Two-electron density-matrix bounds for quintet MnP at 2.5 Å, (10e, 9o)

The bond is stretched from 2.08 to 2.5 Å. H is the Coulomb Hamiltonian of 10 electrons in the 9 natural orbitals of a ⁵B₂ CASSCF/cc-pVDZ solution, with 15 inner orbitals (9 a₁, 3 b₁, 3 b₂) kept full. This finite model is defined by its integrals in double precision, and its lower bounds say nothing about the continuum.

Orbitals (C2v labels; main atomic weights):
1 (b₁): P 3pπ
2 (a₁): σ; P 3p 48%, Mn 4s 42%
3 (b₂): π; Mn 3d 55%, P 3p 45%
4 (b₁): Mn 3dπ
5 (a₁): Mn 3d
6 (a₂): Mn 3dδ
7 (a₁): Mn 3d
8 (b₂): π*; P 3p 53%, Mn 3d 45%
9 (a₁): σ*; P 3p 48%, Mn 4s 39%

The determinant Φ with occupations |222111100⟩ and unpaired spins up lies at −1490.2972 hartree. E is H's lowest quintet eigenvalue, in millihartree (mEh) from there, and −E will be called the correlation energy. How closely does each positivity condition bound E, and what does it forbid?

Energy bounds are rounded outwards (lower ones down, upper ones up). The gaps and percentages that follow come from the printed numbers, and are rounded down where marked ≥.

⟨H⟩ is linear in the one- and two-electron density matrices (the moments), so its minimum under conditions that every state obeys is a lower bound, here certified in interval arithmetic. The minimizing moments are called the optimum. With annihilators a, occupations n = a†a and their total N, ⟨B†B⟩ ≥ 0 for any linear combination B of monomials aa (D), a†a† (Q) or a†a (G). For aaa (T1) or a†aa (T2), the three-electron terms cancel in ⟨B†B + BB†⟩ ≥ 0. With S_z = S = 2, the sum rules are ⟨X(N↑ − 7)⟩ = ⟨X(N↓ − 3)⟩ = ⟨XS₊⟩ = 0 for X = 1 or a†a. They fix 21 ↑↑, 21 ↑↓ and 3 ↓↓ electron pairs, and 1, 12 and 15 hole pairs. The 1,279 distinct moments fill blocks of these sizes.
operators | A₁ | A₂ | B₁ | B₂
D, Q, ΔS_z = 0 | 25 | 16 | 20 | 20
D, Q, ΔS_z = ±1 | 8 | 8 | 10 | 10
G, ΔS_z = 0 | 50 | 32 | 40 | 40
G, ΔS_z = ±1 | 25 | 16 | 20 | 20
T1, ΔS_z = ±1/2 | 80 | 80 | 82 | 82
T1, ΔS_z = ±3/2 | 16 | 24 | 22 | 22
T2, ΔS_z = ±1/2 | 276 | 249 | 264 | 264
T2, ΔS_z = ±3/2 | 80 | 80 | 82 | 82

H couples Φ by V = 64 mEh to a function with occupations |221111110⟩ that lies Δ = 16 above it, so those two alone reach about Δ/2 − √(V² + Δ²/4) = −56. Full CI (670 ⁵B₂ functions) gives a state Ψ with the leading weights |222111100⟩ 0.302, |221111110⟩ 0.266, |220111120⟩ 0.156, |211111111⟩ 0.074, |212111101⟩ 0.062, |202111102⟩ 0.038 and occupations 1.997, 1.626, 1.188, 1.002, 1.000, 1.000, 1.000, 0.812, 0.375. With such a weight, Φ may lie well above the Hartree–Fock determinant, which would make relative gaps look smaller. Ψ proves E ≤ −271.127 and is numerically exact, so a lower bound's gap to that is its own slack. Among cheaper upper bounds, CISD (121 functions) gives −232, CISDT (397 functions) gives −257.2 and CISDTQ (625 functions) gives −271.066, with excitations counted by orbital occupations.

In the ladder, Pauli caps each spin orbital at one electron. An eigenvalue is the least value of a condition's mean square over B with coefficients of norm 1, and the last column has those below −10⁻⁵ of the next two conditions, at each optimum.
conditions | E ≥ | gap | gap over −E | seconds | eigenvalues
D | −7093 | 6821.873 | 2516% | 1.9 | Q −3.9, G −22
D+Pauli | −6428 | 6156.873 | 2271% | 1.7 | Q −1.0, G −6.5
DQ | −1824 | 1552.873 | 573% | 2.1 | G −1.6, T1 −0.37
DG | −301.3 | 30.173 | 11% | 2.7 | Q −0.19, T1 −0.17
DQG | −278.46 | 7.333 | 2.7% | 3.2 | T1 −0.026, T2 −0.038
DQG+T1 | −274.61 | 3.483 | 1.3% | 6.7 | T2 −0.021
DQG+T2 | −271.556 | 0.429 | 0.16% | 44 | T1 −0.00068
DQG+T1+T2 | −271.506 | 0.379 | 0.14% | 47 | –

D alone lets orbital 7 [Mn 3d] hold 3.33 electrons, and Pauli closes 9.7% of the D gap.

The D+Pauli optimum violates Q, for example on orbitals 1 [P 3pπ], 3 [π] and 8 [π*]. Take B₁ = a†₁↑a†₃↓ and B₂ = a†₁↑a†₈↓.
rounded mean of | Ψ | D+Pauli
B₁†B₁ = (1−n₁↑)(1−n₃↓) = 1 − n₁↑ − n₃↓ + n₁↑n₃↓ | 0.000 | 0.033
B₂†B₂ = (1−n₁↑)(1−n₈↓) = 1 − n₁↑ − n₈↓ + n₁↑n₈↓ | 0.000 | −0.027
B₁†B₂ = −(1 − n₁↑)a†₈↓a₃↓ | 0.000 | 0.981
The last column's −0.027 for B₂ is already impossible, and the cross term makes it worse. For B = B₁ − B₂, ⟨B†B⟩ = 0.033 − 0.027 − 2×0.981 = −1.956, against 0.000 in Ψ. In all, Q closes 75% of the D+Pauli gap. Imposing this 2×2 block alone gives E ≥ −6384, or 1.0% of the gain from Q. All of Q on these 3 orbitals gives E ≥ −5730, or 15% of that gain.

The DQ optimum violates G, for example on orbitals 6 [Mn 3dδ] and 9 [σ*]. For B = a†₆↑a₉↓, B†B = (1−n₆↑)n₉↓ = n₉↓ − n₆↑n₉↓ has the mean 0.004 in Ψ, but −0.489 in that optimum. In all, G closes 99.5% of the DQ gap. Imposing this inequality alone gains next to nothing. All of G on these 2 orbitals gains next to nothing.

The DG optimum violates Q, for example on orbital 1 [P 3pπ]. For B = a†₁↑a†₁↓, B†B = (1−n₁↑)(1−n₁↓) = 1 − n₁↑ − n₁↓ + n₁↑n₁↓ has the rounded mean 0.000 in Ψ, but −0.101 in that optimum. In all, Q closes 76% of the DG gap. Imposing this inequality alone gives E ≥ −296.7, or 20% of the gain from Q.

The DQG optimum violates T1, for example on orbitals 1 [P 3pπ] and 4 [Mn 3dπ]. For B = a₄↓a₄↑a₁↓ (braces are anticommutators), {B†, B} = n₁↓n₄↑n₄↓ + (1−n₁↓)(1−n₄↑)(1−n₄↓) = 1 − n₁↓ − n₄↑ − n₄↓ + n₁↓n₄↑ + n₁↓n₄↓ + n₄↑n₄↓ has the rounded mean 0.000 in Ψ, but −0.011 in that optimum. In all, T1 closes 53% of the DQG gap. Imposing this inequality alone gives E ≥ −278.40, or 1.6% of the gain from T1. All of T1 on these 2 orbitals gives E ≥ −278.40, or 1.6% of that gain.

The DQG optimum violates T2, for example on orbitals 1 [P 3pπ], 4 [Mn 3dπ] and 7 [Mn 3d]. Take B₁ = a†₇↑a₄↑a₁↓ and B₂ = a†₇↓a₄↓a₁↓.
rounded mean of | Ψ | DQG
{B₁†, B₁} = n₁↓n₄↑(1−n₇↑) + (1−n₁↓)(1−n₄↑)n₇↑ = n₇↑ + n₁↓n₄↑ − n₁↓n₇↑ − n₄↑n₇↑ | 0.042 | 0.042
{B₂†, B₂} = n₁↓n₄↓(1−n₇↓) + (1−n₁↓)(1−n₄↓)n₇↓ | 0.035 | 0.015
{B₁†, B₂} = −[n₁↓ + (1−n₁↓)]a†₄↑a†₇↓a₇↑a₄↓ = −a†₄↑a†₇↓a₇↑a₄↓ | −0.038 | −0.034
In the last column the cross term's size exceeds the Cauchy–Schwarz limit √(0.042×0.015) = 0.025. For B = B₁ + B₂, ⟨B†B + BB†⟩ = 0.042 + 0.015 − 2×0.034 = −0.011, against 0.001 in Ψ. In all, T2 closes 94% of the DQG gap. Imposing this 2×2 block alone gives E ≥ −278.44, or 0.3% of the gain from T2. All of T2 on these 3 orbitals gives E ≥ −278.43, or 0.4% of that gain.

The DQG+T1 optimum violates T2, for example on orbitals 1 [P 3pπ] and 6 [Mn 3dδ]. For B = a†₁↑a₆↓a₆↑, {B†, B} = (1−n₁↑)n₆↑n₆↓ + n₁↑(1−n₆↑)(1−n₆↓) = n₁↑ − n₁↑n₆↑ − n₁↑n₆↓ + n₆↑n₆↓ has the rounded mean 0.0000 in Ψ, but −0.0014 in that optimum. In all, T2 closes 89% of the DQG+T1 gap. Imposing this inequality alone gains next to nothing. All of T2 on these 2 orbitals gains next to nothing.

The optima's moments, here and above, are uncertified. In this selection, n with no arrow counts both spins, and S is an orbital's spin.
rounded mean of | Ψ | DQG+T1+T2 | DQG+T1 | DQG | DQ
n₁ | 1.997 | 1.989 | 1.924 | 1.870 | 1.008
n₂ | 1.626 | 1.627 | 1.650 | 1.667 | 1.250
n₃ | 1.188 | 1.194 | 1.213 | 1.237 | 1.057
n₄ | 1.002 | 1.003 | 1.003 | 1.003 | 1.204
n₅ | 1.000 | 1.001 | 1.007 | 1.009 | 1.201
n₆ | 1.000 | 1.000 | 1.005 | 1.004 | 1.006
n₇ | 1.000 | 1.001 | 1.006 | 1.008 | 1.154
n₈ | 0.812 | 0.809 | 0.801 | 0.795 | 1.026
n₉ | 0.375 | 0.377 | 0.391 | 0.406 | 1.094
a†₈↑a†₈↓a₃↓a₃↑ | −0.295 | −0.295 | −0.291 | −0.286 | −0.080
a†₉↑a†₉↓a₂↓a₂↑ | −0.268 | −0.267 | −0.269 | −0.270 | −0.004
a†₉↑a†₉↓a₁↓a₁↑ | −0.015 | −0.019 | −0.025 | −0.032 | −0.001
S₅·S₆ | 0.250 | 0.249 | 0.247 | 0.246 | 0.125
S₄·S₆ | 0.249 | 0.249 | 0.247 | 0.246 | 0.105

So −271.506 ≤ E ≤ −271.127. CISD provably holds at least 232/278.46 ≥ 83.3% of the correlation energy by DQG, and 232/271.506 ≥ 85.4% by DQG+T1+T2.